The anatomy of a DQG certificate for GaBr, (10e, 8o)

The bond length is set to 2.37 Å. H is the Coulomb Hamiltonian of 10 electrons in the 8 natural orbitals of a ¹A₁ CASSCF/def2-SVP solution, with 28 inner orbitals (14 a₁, 2 a₂, 6 b₁, 6 b₂) kept full. This finite model is defined by its integrals in double precision, and its lower bounds say nothing about the continuum.

Orbitals (C2v labels; main atomic weights):
1 (a₁): Br 4sσ
2 (b₁), 3 (b₂): Br 4pπ
4 (a₁): σ; Br 4p 80%, Ga 4p 11%
5 (a₁): σ on Ga; Ga 4s 85%, Ga 4p 12%
6 (b₁), 7 (b₂): Ga 4pπ
8 (a₁): σ*; Ga 4p 43%, Br 4p 15%, non-valence 35%

The determinant Φ with occupations |22222000⟩ lies at −4495.1743 hartree. E is H's lowest singlet eigenvalue, in millihartree (mEh) from there, and −E will be called the correlation energy. Which spin and symmetry blocks of the D, Q and G conditions carry the lower bound, and which squares hold its slack?

Energy bounds are rounded outwards (lower ones down, upper ones up). The gaps and percentages that follow come from the printed numbers, except the channels' shares in Φ and Ψ, which are rounded to add up to 100%.

⟨H⟩ is linear in the one- and two-electron density matrices (the moments), so its minimum under conditions that every state obeys is a lower bound, here certified in interval arithmetic. The minimizing moments are called the optimum. With annihilators a, occupations n = a†a and their total N, ⟨B†B⟩ ≥ 0 for any linear combination B of monomials aa (D), a†a† (Q) or a†a (G). For aaa (T1) or a†aa (T2), the three-electron terms cancel in ⟨B†B + BB†⟩ ≥ 0. T2′ is ⟨B†B + CC†⟩ ≥ 0, where C is of type a†aa and B adds single annihilators to it. The moments are spin-invariant, and obey the sum rules ⟨X(N − 10)⟩ = ⟨XS_z⟩ = 0 for X = 1 or a†a. So the 10 electrons form 15 singlet and 30 triplet pairs, and the 6 holes 6 and 9. The singlet operators are P(p,q) = (a_p↑a_q↓ + a_q↑a_p↓)/√2, P(p,p) = a_p↑a_p↓ and C(p,q) = (a†_p↑a_q↑ + a†_p↓a_q↓)/√2, and the triplets are represented by R(p,q) = a_p↑a_q↑ and M(p,q) = a†_p↑a_q↓. Each condition thus splits into a singlet and a triplet channel, which are matrices with a row for each operator.

Full CI (328 ¹A₁ functions) gives a state Ψ with the leading weights |22222000⟩ 0.944, |22220200⟩ 0.021, |22220020⟩ 0.021, |22202002⟩ 0.0050, |21212101⟩ 0.0021, |22112011⟩ 0.0021 and occupations 1.999, 1.995, 1.995, 1.984, 1.912, 0.047, 0.047, 0.019. Ψ proves E ≤ −39.9391 and is numerically exact, so a lower bound's gap to that is its own slack. DQG gives E ≥ −42.98 in 0.1 s, a gap of 3.0409 mEh, or 7.6% of the correlation energy.

The multipliers found write H − L = Σ w B†B, with L the bound and w ≥ 0 in mEh, up to the sum rules and the spin average. So in Φ the squares add up to −L = 42.98 mEh. These are the largest, with the leading terms of each normalized B (all such details are uncertified).
block | terms of B that annihilate Φ | its other terms | w | ⟨B†B⟩ in Φ | product
Q singlet A₁ | 0.92 P†(5,5) + 0.28 P†(4,5) + … | 0.14 P†(6,6) + 0.14 P†(7,7) + 0.04 P†(8,8) | 429 | 0.042 | 18.0
G singlet A₁ | 0.69 C(4,8) + 0.32 C(1,4) − 0.28 C(6,6) + … | −0.29 C(5,5) + 0.14 C(4,4) + 0.07 C(8,4) + 0.06 C(2,2) + 0.06 C(3,3) + … | 926 | 0.0096 | 8.89
D singlet A₁ | 0.68 P(6,6) + 0.68 P(7,7) − 0.11 P(8,8) + … | 0.22 P(5,5) + … | 72.6 | 0.047 | 3.41
D singlet A₁ | 0.98 P(8,8) + … | 0.08 P(4,4) + 0.06 P(5,5) + 0.02 P(2,2) + 0.02 P(3,3) + 0.02 P(1,1) + … | 240 | 0.011 | 2.64
That is 77% of the sum.

In Ψ they add up to the gap, and the bound would be exact if every B annihilated Ψ. These are the largest there.
block | terms of B that annihilate Φ | its other terms | w | ⟨B†B⟩ in Ψ | product
Q singlet A₁ | 0.92 P†(5,5) + 0.28 P†(4,5) + … | 0.14 P†(6,6) + 0.14 P†(7,7) + 0.04 P†(8,8) | 429 | 0.0022 | 0.944
G singlet A₁ | 0.48 C(4,8) + 0.35 C(5,8) + 0.33 C(1,4) + … | 0.33 C(5,5) − 0.24 C(4,4) − 0.21 C(1,1) + 0.06 C(2,2) + 0.06 C(3,3) + … | 319 | 0.0014 | 0.447
G singlet A₁ | 0.69 C(4,8) + 0.32 C(1,4) − 0.28 C(6,6) + … | −0.29 C(5,5) + 0.14 C(4,4) + 0.07 C(8,4) + 0.06 C(2,2) + 0.06 C(3,3) + … | 926 | 0.00034 | 0.315
G triplet A₁ | 0.69 M(5,5) − 0.47 M(8,8) + 0.37 M(4,5) + … | none above 0.01 | 473 | 0.00047 | 0.222
That is 63% of the sum.

Each channel's share of those two sums, over all its squares before rounding, and the bound without it:
channel | rows | in Φ | in Ψ | E ≥ without it | factor on the gap
D singlet | 36 | 14% | 8% | −44.50 | ×1.50
D triplet | 28 | < 1% | < 1% | −42.98 | ×1.00
Q singlet | 36 | 51% | 39% | −49.62 | ×3.18
Q triplet | 28 | 1% | 5% | −43.89 | ×1.30
G singlet | 64 | 32% | 35% | −94.1 | ×17.8
G triplet | 64 | 2% | 13% | −46.95 | ×2.31

Without the G singlet, the optimum violates G, for example on orbitals 2 [Br 4pπ], 5 [σ on Ga], 6 [Ga 4pπ] and 8 [σ*]. Take B₁ = a†₆↑a₂↑ and B₂ = a†₅↑a₈↑.
rounded mean of | Ψ | optimum
B₁†B₁ = n₂↑(1−n₆↑) = n₂↑ − n₂↑n₆↑ | 0.976 | 0.870
B₂†B₂ = (1−n₅↑)n₈↑ = n₈↑ − n₅↑n₈↑ | 0.001 | 0.019
B₁†B₂ = a†₂↑a₆↑a†₅↑a₈↑ = a†₂↑a†₅↑a₈↑a₆↑ | −0.011 | −0.192
In the last column the cross term's size exceeds the Cauchy–Schwarz limit √(0.870×0.019) = 0.129. For B = B₁ + 4B₂, ⟨B†B⟩ = 0.870 + 16×0.019 − 8×0.192 = −0.362, against 0.904 in Ψ.

Without the Q singlet, the optimum violates Q, for example on orbitals 4 [σ] and 8 [σ*]. Take B₁ = a†₈↑a†₈↓ and B₂ = a†₄↑a†₄↓.
rounded mean of | Ψ | optimum
B₁†B₁ = (1−n₈↑)(1−n₈↓) = 1 − n₈↑ − n₈↓ + n₈↑n₈↓ | 0.988 | 0.980
B₂†B₂ = (1−n₄↑)(1−n₄↓) = 1 − n₄↑ − n₄↓ + n₄↑n₄↓ | 0.005 | 0.003
B₁†B₂ = a₈↓a₈↑a†₄↑a†₄↓ = a†₄↑a†₄↓a₈↓a₈↑ | −0.072 | −0.090
For B = B₁ + 8B₂, the last column gives ⟨B†B⟩ = 0.980 + 64×0.003 − 16×0.090 = −0.268, against 0.156 in Ψ.

Without the G triplet, the optimum violates G, for example on orbital 5 [σ on Ga]. For B = a†₅↑a₅↓, B†B = (1−n₅↑)n₅↓ = n₅↓ − n₅↑n₅↓ has the mean 0.001 in Ψ, but −0.008 in that optimum.

Without the D singlet, the optimum violates D, for example on orbitals 5 [σ on Ga] and 6, 7 [Ga 4pπ]. Take B₁ = a₅↓a₅↑, B₂ = a₇↓a₇↑ and B₃ = a₆↓a₆↑.
rounded mean of | Ψ | optimum
B₁†B₁ = n₅↑n₅↓ | 0.955 | 0.946
B₂†B₂ = n₇↑n₇↓ | 0.022 | 0.014
B₃†B₃ = n₆↑n₆↓ | 0.022 | 0.014
B₁†B₂ = a†₅↑a†₅↓a₇↓a₇↑ | −0.142 | −0.154
B₁†B₃ = a†₅↑a†₅↓a₆↓a₆↑ | −0.142 | −0.154
B₂†B₃ = a†₇↑a†₇↓a₆↓a₆↑ | 0.021 | −0.014
For B = B₁ + 2B₂ + 2B₃, the last column gives ⟨B†B⟩ = 0.946 + 4×0.014 + 4×0.014 − 4×0.154 − 4×0.154 − 8×0.014 = −0.286, against 0.163 in Ψ.

Without the Q triplet, the optimum violates Q, for example on orbitals 2, 3 [Br 4pπ]. For B = a†₂↑a†₃↑, B†B = (1−n₂↑)(1−n₃↑) = 1 − n₂↑ − n₃↑ + n₂↑n₃↑ has the mean 0.0002 in Ψ, but −0.0013 in that optimum.

Dropping a single symmetry block of G gives these lower bounds, and factors on the gap.
symmetry | rows | singlet | triplet
A₁ | 24 | −89.2 (×16.2) | −46.80 (×2.26)
A₂ | 8 | −43.00 (×1.01) | −42.98 (×1.00)
B₁ | 16 | −43.16 (×1.06) | −43.01 (×1.01)
B₂ | 16 | −43.16 (×1.06) | −43.01 (×1.01)

Adding three-index channels to DQG, one at a time:
added | rows | E ≥ | gap closed | seconds
T1 doublet | 168 | −41.400 | 52% | 0.3
T1 quartet | 56 | −42.55 | 14% | 0.2
T2′ doublet | 520 | −39.9989 | 98% | 1.4
T2′ quartet | 224 | −41.258 | 57% | 0.3
all four | 968 | −39.9985 | 98% | 2.1